Carrying a lower bound's operators from one geometry to the next: 4 electrons in 5 orbitals of the molecule [NH]=[Ca] with its N–Ca bond stretched to 2.35 Å

The molecule CaHN (SMILES [NH]=[Ca]), with its N–Ca bond stretched from 2.01 to 2.35 Å. It lies in the xy plane. We keep 4 electrons in 5 localized RHF/def2-SVP orbitals, and freeze the other 24. Filled in the mean field: 1 = pz(N), 2 = σ(N–Ca). Empty: 3 = p(Ca), 4 = pz(Ca), 5 = σ*(N–Ca).

Let a_p and b_p remove an up and a down electron from orbital p, and E_pq = a_p†a_q + b_p†b_q. Then H = Σ h_pq E_pq + ½ Σ (pq|rs) (E_pq E_rs − δ_qr E_ps) is defined by these rounded integrals, with h_pq = h_qp and (pq|rs) = (qp|rs) = (rs|pq). Any others are set to zero. That can drop small repulsion integrals, apart from their mean field, which we add to h. With that and the rounding, this H is only a model of the active space. Energies are in millihartree.
h11 = −1549, h22 = −1197, h33 = −656, h44 = −686, h55 = −1231, h14 = 129, h23 = 44, h25 = −432
(11|11) = 579, (11|22) = 342, (11|33) = 181, (11|44) = 207, (11|55) = 418, (22|22) = 299, (22|33) = 213, (22|44) = 219, (22|55) = 319, (33|33) = 243, (33|44) = 211, (33|55) = 196, (44|44) = 241, (44|55) = 210, (55|55) = 382
(12|12) = 18, (14|14) = 21, (15|15) = 19, (23|23) = 31, (24|24) = 26, (25|25) = 121, (34|34) = 15, (35|35) = 22, (45|45) = 24
(11|14) = −76, (11|23) = −15, (11|25) = 181, (11|35) = 9, (22|14) = −24, (22|23) = −14, (22|25) = 83, (22|35) = 8, (33|14) = 5, (33|23) = 6, (33|25) = −17, (33|35) = −6, (44|14) = 5, (44|25) = −8, (55|14) = −46, (55|23) = −13, (55|25) = 139, (55|35) = 9
(12|15) = 13, (12|24) = 5, (12|45) = −10, (13|24) = −2, (13|34) = 2, (14|25) = −39, (15|24) = −6, (23|25) = −4, (23|35) = −25, (24|34) = 2, (24|45) = −23, (25|35) = 2, (34|45) = −2

E₀ is the lowest energy of this finite-basis H for 4 electrons with total spin 0. ⟨H⟩ is linear in the moments γ_pq = ⟨E_pq⟩ and Γ(pq|rs) = ⟨E_pq E_rs⟩ − δ_qr γ_ps, the spin-free one- and two-electron reduced density matrices (RDMs). As H is real, we can take the state to be real, with γ_pq = γ_qp and Γ(pq|rs) = Γ(rs|pq) = Γ(qp|sr). Minimizing ⟨H⟩ over all values of the moments that meet a chosen set of necessary conditions is a semidefinite program, and gives a lower bound (the variational 2-RDM method, or bootstrap).

Our operators are the excitations E_pq, the triplet excitations M_pq = √6 b_p†a_q, the singlet pairs S_pq = b_q a_p + b_p a_q, the triplet pairs T_pq = √6 a_q a_p, the hole pairs S† and T†, and c_p = √2 a_p and c†. The square roots only clear fractions. Averaging a state over all directions of its spin leaves γ and Γ unchanged, so we always do so, for trial states too. Then γ and Γ determine the averages of our operators' products. Normal ordering gives
⟨E_pq†E_rs⟩ = δ_pr γ_qs + Γ(qp|rs)
⟨S_pq†S_rs⟩ = Γ(pr|qs) + Γ(ps|qr)
For holes, add 2δ_pq w_rs + 2δ_rs w_pq − δ_ps w_rq − δ_rq w_ps to each Γ(pq|rs), where w = δ − γ.

The N-representability conditions that we impose are:
- Sum rules, two for the number of electrons and one for the total spin: Σ γ_pp = 4, Σ_r Γ(pq|rr) = 3γ_pq and Σ_r Γ(pr|rq) = 0.
- Box bounds: 0 ≤ γ_pp ≤ 2, 0 ≤ Γ(pp|qq) ≤ 4, and any other γ is within ±1 and Γ within ±2.
- ⟨A†A⟩ ≥ 0 for each single operator A above.
- The square O†O has ⟨O†O⟩ ≥ 0 for every real combination O of the operators in a chosen basis, so that their moment matrix ⟨A†B⟩ is positive semidefinite. It has a block for each type of operator, and the constant 1 counts as type E. Complete blocks give the P (S, T), Q (S†, T†) and G (E, M) conditions.

This H is small enough to diagonalize, so we do that first. To make a trial state, we take the main kets of the exact lowest state, and optimize and round their amplitudes. This trial state, which we don't normalize, gives an upper bound. In its kets, pq creates the singlet pair a_p†b_q† + a_q†b_p†, and pp creates a_p†b_p†.
ψ = 50|11 22⟩ − 16|11 55⟩ + 8|14 22⟩ + 7|14 25⟩ + 5|11 25⟩ − 4|22 55⟩ + 3|15 24⟩ − 2|11 33⟩ + 2|11 35⟩ − 2|22 44⟩ + 2|44 55⟩
Its energy is U ≈ −3341.287. The orbitals hold 1.90, 1.76, 0.01, 0.09 and 0.24 electrons. By the gap we mean U minus the lower bound, and by a gain or loss a rise or fall of the lower bound. We also solve with complete blocks beforehand, and use that bound and E₀ to judge our progress and decide when to stop.

We start from 35 operators, and add 11 by a quick search that, after each solve, takes the candidate with the highest estimated gain per operator. That gives this basis:
Complete blocks: M, T†
Block E: E11, E14, E25, E33, E44, E52
Block S: S11, S22, S33, S44, S55
The bound is then −3464.7.

At each step we look for single operators or small groups that would rule out the current minimizer, and shortlist them, mainly by cheap estimates that use ψ. We try each candidate by solving again, and keep the one that raises the bound most per operator. Those that we show or work through are picked afterwards: the winner, and a sample that favours large gains and violations. Choices are made before rounding, and ties or very near ties are broken arbitrarily. Gains, losses and computed bounds follow from the rounded gaps, so a very small gain or loss shows as zero. Moments, matrix entries, weights and other diagnostics are each rounded from unrounded values, so they can disagree in the last digits, or show as zero when small. Numbers are computed in floating point unless they are called proved. Proved bounds are rounded outwards, and the windows between them come from the printed numbers. By the minimizer we mean the optimal moments, taken near their analytic centre if they aren't unique.

In tables, O combines the new operators, and perhaps some already in the basis, so that its square has a negative average at the minimizer.

Steps 1 to 9, showing only what we keep:
step | gap | add | O | ⟨O†O⟩ | in ψ | gain
1 | 123.4 | E22 | E11 − 0.9 E22 + 0.6 E25 | −0.73 | 0.46 | 70.3
2 | 53.1 | S25 | S33 − 0.9 S25 − 0.4 S11 | −0.65 | 0.72 | 10.1
3 | 43.0 | S23, S35 | S23 − 0.8 S35 + 0.6 S25 | −0.52 | 0.034 | 12.6
4 | 30.4 | E41 | E25 − 0.7 E33 − 0.5 E44 + 0.5 E52 − 0.4 E14 − 0.3 E41 | −0.055 | 0.13 | 4.5
5 | 25.90 | E32 | E25 − 0.6 E44 − 0.5 E22 + 0.4 E11 + 0.4 E52 − 0.2 E32 | −0.066 | 0.12 | 3.58
6 | 22.32 | S24, S45 | S24 − 0.8 S45 | −0.30 | 0.005 | 6.16
7 | 16.16 | E53 | E53 − 0.6 E44 − 0.4 E14 + 0.1 E11 | −0.080 | 0.036 | 1.76
8 | 14.40 | S12 | S45 − 0.3 S12 | −0.045 | 0.022 | 1.35
9 | 13.05 | S14 | S44 − 0.6 S25 + 0.5 S14 + 0.1 S22 | −0.064 | 0.036 | 0.85

The dual solution is a certificate: it writes ⟨H⟩ as the bound plus nonnegative terms, such as weighted squares. A term's slack is its value in ψ, so the slacks add up to the gap and show where the bound, or ψ, falls short. In a tight certificate, an operator's square can therefore have a large weight only if the operator nearly annihilates ψ. A certificate's split into squares isn't unique, so squares that we quote in different places can come from different splits. If a square averages to −v at the minimizer, forcing it up to zero should raise the bound by about kv²/2, where k is its stiffness. A new operator often gains more than that, since it allows other squares too. One extra solve gives the stiffness of every square: 1/k = gᵀ(∇²Φ)⁻¹g, where g is the gradient of that average with respect to the independent moments, and Φ = −μ Σ log det is the interior-point solver's barrier, summed over the blocks and scalar inequalities, at the central path's point with μ = gap/200.

Step 10. The gap is 12.20. We try 22 candidates, and show 6.
Slack in each block or other part of the certificate, leaving out any that rounds to zero: single operators 0.1, E 5.8, M 4.0, S 1.9, T† 0.4.
Terms with most slack, taking at most one from each block: the square of E25 − 0.62 E33 − 0.54 E44 + 0.43 E52 + … with weight 114 has 5.7; the square of M54 + 0.54 M15 − 0.52 M21 + 0.32 M12 + … with weight 16 has 2.3.
add | lowest eigenvector of the enlarged matrix | eigenvalue −v | eigenvector's square in ψ | k | kv²/2 | gain
E23 | 0.7 E23 − 0.5 E25 + 0.3 E44 − 0.2 E14 + … | −0.061 | 0.016 | 160 | 0.30 | 0.66
S13 | 0.7 S24 − 0.5 S45 − 0.5 S13 + 0.07 S12 | −0.020 | 0.0076 | 330 | 0.07 | 0.29
S15 | 0.9 S45 − 0.3 S15 − 0.2 S12 − 0.1 S24 | −0.010 | 0.015 | 660 | 0.03 | 0.14
S11†, S22†, S55† | 0.7 S11† + 0.7 S22† + 0.3 S55† | −0.22 | 0.038 | 39 | 0.94 | 0.89
S11†, S25†, S55† | 0.7 S11† + 0.7 S25† + 0.2 S55† | −0.11 | 0.043 | 150 | 0.91 | 0.62
T24, T34 | T34 + 0.3 T24 | −0.031 | 0.019 | 130 | 0.06 | 0.22
We keep E23, which moves an electron from p(Ca) to σ(N–Ca). Since E23 takes an electron from the nearly empty p(Ca), it nearly annihilates ψ, and its square averages to only 0.0051 there. The new certificate has E23 in the square of E25 − 0.44 E44 − 0.39 E22 − 0.32 E23 + 0.31 E11 + …, with weight 27, and its cross terms with E23 supply −5.4 of the coefficient −30 of Γ(11|23) in ⟨H⟩.

With 12 operators added, the gap is 11.54. We stop here, and accept this gap against the 7.28 that complete blocks would leave. We try removing each operator in turn, and drop 11 that add little. We keep these, with a gap of 12.00:
Block E: E11, E14, E22, E23, E25, E32, E33, E41, E44, E52, E53
Block M: all but M11, M31 and M33
Block S: all but S13, S15 and S34
Block T†: T14†, T25†

The sum-of-squares certificate for the conditions that we chose, rounded to rational numbers and verified in exact arithmetic, proves E₀ ≥ −3353.29. These are some of its main squares:
weight | operator | slack
111 | E25 − 0.64 E33 − 0.56 E44 + 0.43 E52 + … | 5.7
32 | S33 − 0.38 S25 + 0.23 S55 + 0.21 S22 + … | 0.3
24 | S44 + 0.43 S55 + 0.37 S14 − 0.32 S25 + … | 0.9
24 | M54 − 0.4 M21 + 0.35 M24 + 0.26 M12 + … | 1.7
To see why E25 and E52 go together, note that E25|11 55⟩ = E52|11 22⟩. These kets have amplitudes −16 and 50 in ψ, so they cancel in E25 + 0.32 E52. Its square averages to 0.13 in ψ, against 0.28 for E25 alone.
Since S33 takes an electron from the nearly empty p(Ca), it nearly annihilates ψ, and its square averages to only 0.0051 there.

With the trial state, we have proved −3353.29 ≤ E₀ ≤ −3341.28, a window of 12.01. Our earlier diagonalization gave E₀ ≈ −3342.25, so the lower bound is off by 11.04 and the upper by 0.97.

The next geometry: three empty orbitals and two lone pairs of the molecule [NH]=[Ca] with its N–Ca bond stretched to 3.30 Å. The orbitals are now 1 = pz(N), 2 = s(Ca), 3 = p(Ca), 4 = pz(Ca), 5 = p(N). We number each geometry's orbitals to match the last as well as we can, by their names, integrals and mean-field density, and carry each operator over by those numbers. H now has these integrals:
h11 = −1430, h22 = −780, h33 = −590, h44 = −591, h55 = −1396, h14 = 36, h23 = 30, h25 = −214, h35 = 11
(11|11) = 659, (11|22) = 184, (11|33) = 145, (11|44) = 148, (11|55) = 594, (22|22) = 215, (22|33) = 216, (22|44) = 216, (22|55) = 194, (33|33) = 242, (33|44) = 212, (33|55) = 153, (44|44) = 243, (44|55) = 155, (55|55) = 662
(12|12) = 3, (14|14) = 3, (15|15) = 32, (23|23) = 48, (24|24) = 46, (25|25) = 38, (34|34) = 15, (35|35) = 4, (45|45) = 5
(11|14) = −33, (11|23) = −12, (11|25) = 114, (11|35) = 4, (22|23) = −5, (22|25) = −5, (33|14) = 3, (33|23) = 2, (33|25) = −18, (44|14) = 4, (44|25) = −18, (55|14) = −29, (55|23) = −13, (55|25) = 129, (55|35) = 5
(12|15) = 9, (12|24) = 3, (14|25) = −8, (15|45) = −2, (23|25) = −3, (23|35) = −14, (24|45) = −14

As before, we first diagonalize H, solve with complete blocks, and make a trial state:
ψ = 50|11 22⟩ + 24|14 25⟩ − 20|22 55⟩ + 13|14 22⟩ + 11|15 24⟩ − 7|11 33⟩ − 7|11 44⟩ + 6|11 25⟩ − 4|11 55⟩ − 4|14 55⟩ + 4|44 55⟩
Its energy is U ≈ −2856.423. The orbitals hold 1.44, 1.59, 0.02, 0.43 and 0.52 electrons.

With the same 47 operators, the bound is −3084.7 and the gap is 228.3. This is what removing some of them would lose, for the last H and for this one:
operator | loss before | loss now
E53 | 2.24 | 1.2
M12 | 14.36 | 0.1
M22 | 1.07 | 18.1
M24 | 1.03 | 9.3
M55 | 2.83 | 43.6
S22 | 14.53 | 38.5
S25 | 7.62 | 14.6
S55 | 5.84 | 29.7

Step 1. The gap is 228.3. We try 22 candidates, and show 9.
Terms with most slack: the square of M52 + 0.4 M22 − 0.12 M32 − 0.08 M14 + … with weight 24 has 70; the square of T15 with weight 50 has 37.
(a) The minimizer has Γ(22|44) = 0.01 (0.46 in ψ), γ33 = 0.39 (0.02 in ψ), Γ(22|22) = 0.62 (1.24 in ψ), γ22 = 1.10, γ44 = 0.54, Γ(22|33) = 0.08, Γ(33|33) = 0.17, Γ(33|44) = 0 and Γ(44|44) = 0.17. For O = E44 + 0.9 E22 + 0.8 E33 − 1.6,
⟨O†O⟩ = [γ44 + Γ(44|44)] + 0.81[γ22 + Γ(22|22)] + 0.64[γ33 + Γ(33|33)] + 2.56 + 1.8Γ(22|44) + 1.6Γ(33|44) − 3.2γ44 + 1.44Γ(22|33) − 2.88γ22 − 2.56γ33 = 5.02 (diagonal) − 5.76 (cross terms) = −0.74, against 0.16 in ψ.
Adding the constant would give the enlarged matrix the lowest eigenvalue −0.29, whose eigenvector's square has stiffness 2700, which suggests a gain of 114. It gains 202.7.
(b) The minimizer has Γ(13|34) = 0.89 (0.00 in ψ; coefficient 0 in ⟨H⟩), Γ(12|31) = 0.44 (0.00 in ψ; coefficient 0 in ⟨H⟩), γ23 = 0.00, Γ(12|21) = −0.64, Γ(12|34) = −0.29, Γ(13|31) = −0.39 and Γ(34|43) = 0. For O = E13 − 0.8 E43 − 0.5 E12,
⟨O†O⟩ = [γ33 + Γ(13|31)] + 0.64[γ33 + Γ(34|43)] + 0.25[γ22 + Γ(12|21)] − 1.6Γ(13|34) − [γ23 + Γ(12|31)] + 0.8Γ(12|34) = 0.00 + 0.25 + 0.12 − 1.42 − 0.44 − 0.23 = −1.72, against 0.18 in ψ.
Adding E12, E13 and E43 would give eigenvalue −0.92 and stiffness 14, so we expect 5.9. They gain 3.2, though none of them helps alone.
Gains from other candidates: E13 and E43 → 2.9; E21, E31 and E34 → 1.8; E55 → 202.7; M33 → 5.7; S13 and S34 → 2.4; T15 and T45 → 8.6; T35† → 0.0.
We keep the constant.

Step 2. The gap is 25.63. We try 22 candidates, and show 7.
Terms with most slack: the square of E22 + 0.88 E44 + 0.88 E33 − 1.74 + … with weight 210 has 11; the square of M21 − 0.71 M54 + 0.62 M51 − 0.59 M15 + … with weight 2.9 has 2.9.
The off-diagonal moments that lower the minimizer's energy most, relative to ψ, are Γ(11|25) = 0.27 (0.34 in ψ; coefficient 228 in ⟨H⟩, counting every term with this moment), Γ(25|25) = −0.30 (−0.12 in ψ; coefficient 38 in ⟨H⟩), Γ(15|15) = −0.60 (−0.40 in ψ; coefficient 32 in ⟨H⟩) and γ14 = 0.25 (0.34 in ψ; coefficient 72 in ⟨H⟩).
add | eigenvector | −v | in ψ | k | kv²/2 | gain
E35 | 0.5 E33 + 0.4 E22 + 0.1 E35 − 0.5 + … | −0.0072 | 0.028 | 2400 | 0.06 | 1.47
M31 | 0.6 M21 − 0.5 M15 − 0.4 M54 − 0.2 M31 + … | −0.075 | 0.50 | 69 | 0.19 | 0.37
M33 | 0.7 M14 + 0.6 M33 − 0.2 M53 + 0.2 M55 + … | −0.12 | 0.19 | 10 | 0.07 | 0.19
S34 | 0.8 S34 − 0.6 S24 + 0.3 S45 − 0.04 S12 | −0.020 | 0.0056 | 28 | 0.01 | 0.07
S11†, S25†, S55† | 0.7 S11† + 0.5 S55† + 0.5 S25† | −0.32 | 0.068 | 98 | 5.0 | 2.85
T13, T34, T45 | 0.8 T34 − 0.6 T13 − 0.2 T45 | −0.19 | 0.030 | 19 | 0.34 | 0.66
T35† | T25† − 0.3 T14† − 0.03 T35† | −0.0025 | 0.093 | 11 | <0.01 | 0.00
We keep E35, which moves an electron from p(N) to p(Ca).

Step 3. The gap is 24.16. We try 22 candidates, and show 10.
Slack by part: single operators 1.5, E 12.7, M 6.7, S 3.1, T† 0.2.
(a) The minimizer has Γ(15|54) = 0.10 (0.00 in ψ; coefficient −4 in ⟨H⟩) and Γ(45|54) = −0.04 (0.13 in ψ; coefficient 5 in ⟨H⟩). For A = S15, B = S45 and C = S12,
⟨A†A⟩ = Γ(11|55) + Γ(15|51) = 0.11
⟨A†B⟩ = Γ(14|55) + Γ(15|54) = 0.187, ⟨B†B⟩ = Γ(44|55) + Γ(45|54) = 0.25
⟨A†C⟩ = Γ(11|25) + Γ(12|51) = −0.06, ⟨B†C⟩ = Γ(14|25) + Γ(15|24) = 0.38, ⟨C†C⟩ = Γ(11|22) + Γ(12|21) = 1.43
So O = A − 0.9B + 0.3C has ⟨O†O⟩ = −0.14, against 0.060 in ψ.
Adding S15 would give eigenvalue −0.086 and stiffness 34, so we expect 0.13. It gains 0.29.
(b) The minimizer has Γ(15|15) = −0.56 (−0.40 in ψ; coefficient 32 in ⟨H⟩) and γ55 = 0.69 (0.52 in ψ). For A = S11†, B = S55† and C = S25†,
⟨A†A⟩ = 4 − 4γ11 + 2Γ(11|11) = 0.56
⟨A†B⟩ = 2Γ(15|15) = −1.11, ⟨B†B⟩ = 4 − 4γ55 + 2Γ(55|55) = 1.94
⟨A†C⟩ = 2Γ(12|15) = −0.22, ⟨B†C⟩ = −2γ25 + 2Γ(25|55) = −0.59, ⟨C†C⟩ = 2 − γ22 − γ55 + Γ(22|55) + Γ(25|52) = 0.63
So O = A + 0.7B + 0.6C has ⟨O†O⟩ = −0.58, against 0.14 in ψ.
Adding S11†, S25† and S55† would give eigenvalue −0.32 and stiffness 100, so we expect 5.1. They gain 2.83.
Gains from other candidates: M11 → 0.14; M31 → 0.32; S13 → 0.16; S15 and S34 → 0.62; S11† and S55† → 0.11; T13, T15 and T34 → 0.71; T13 and T34 → 0.39; T23† → 0.02.
We keep S11†, S25† and S55†. Note that S11†|22 55⟩ = S55†|11 22⟩. These kets have amplitudes −20 and 50 in ψ, so they cancel in S11† + 0.4 S55†. Its square averages to 0.049 in ψ, against 0.32 for S11† alone. The new certificate has S55† in the square of S11† + 0.55 S55† + 0.46 S25†, with weight 9.0, and its cross terms with S55† supply 20 of the coefficient 32 of Γ(15|15) in ⟨H⟩.

With 5 operators added, the gap is 21.33. We stop here, and accept this gap against the 14.95 that complete blocks would leave. We try removing each operator in turn, and drop 11 that add little. We keep these, with a gap of 22.85:
Block E: 1, E11, E14, E22, E23, E25, E32, E33, E35, E44, E52, E53
Block M: all but M11, M12, M23, M31, M32, M33, M34, M35, M41 and M42
Block S: all but S12, S13, S15 and S34
Block S†: S11†, S25†, S55†

The sum-of-squares certificate for the conditions that we chose, rounded to rational numbers and verified in exact arithmetic, proves E₀ ≥ −2879.28. These are some of its main squares:
weight | operator | slack
226 | E22 + 0.95 E33 + 0.89 E44 − 1.83 + … | 9.0
71 | S24 − 0.33 S45 | 0.4
48 | S44 + 0.24 S22 + 0.15 S14 − 0.15 S25 + … | 0.8
7.9 | S11† + 0.58 S55† + 0.5 S25† | 0.4
Note that S44|11 44⟩ = S22|11 22⟩. These kets have amplitudes −7 and 50 in ψ, so they cancel in S44 + 0.14 S22. Its square averages to 0.0062 in ψ, against 0.050 for S44 alone.

With the trial state, we have proved −2879.28 ≤ E₀ ≤ −2856.42, a window of 22.86. Our earlier diagonalization gave E₀ ≈ −2858.31, so the lower bound is off by 20.97 and the upper by 1.89.

Here is a summary, with the gap that each H has if we give it the final basis, or complete blocks:
N–Ca in Å | gap at first | added | dropped | kept | gap then | with the final basis | with complete blocks
2.35 | 123.4 | 12 | 11 | 47 | 12.00 | 50.3 | 7.28
3.3 | 228.3 | 5 | 11 | 41 | 22.85 | 22.85 | 14.95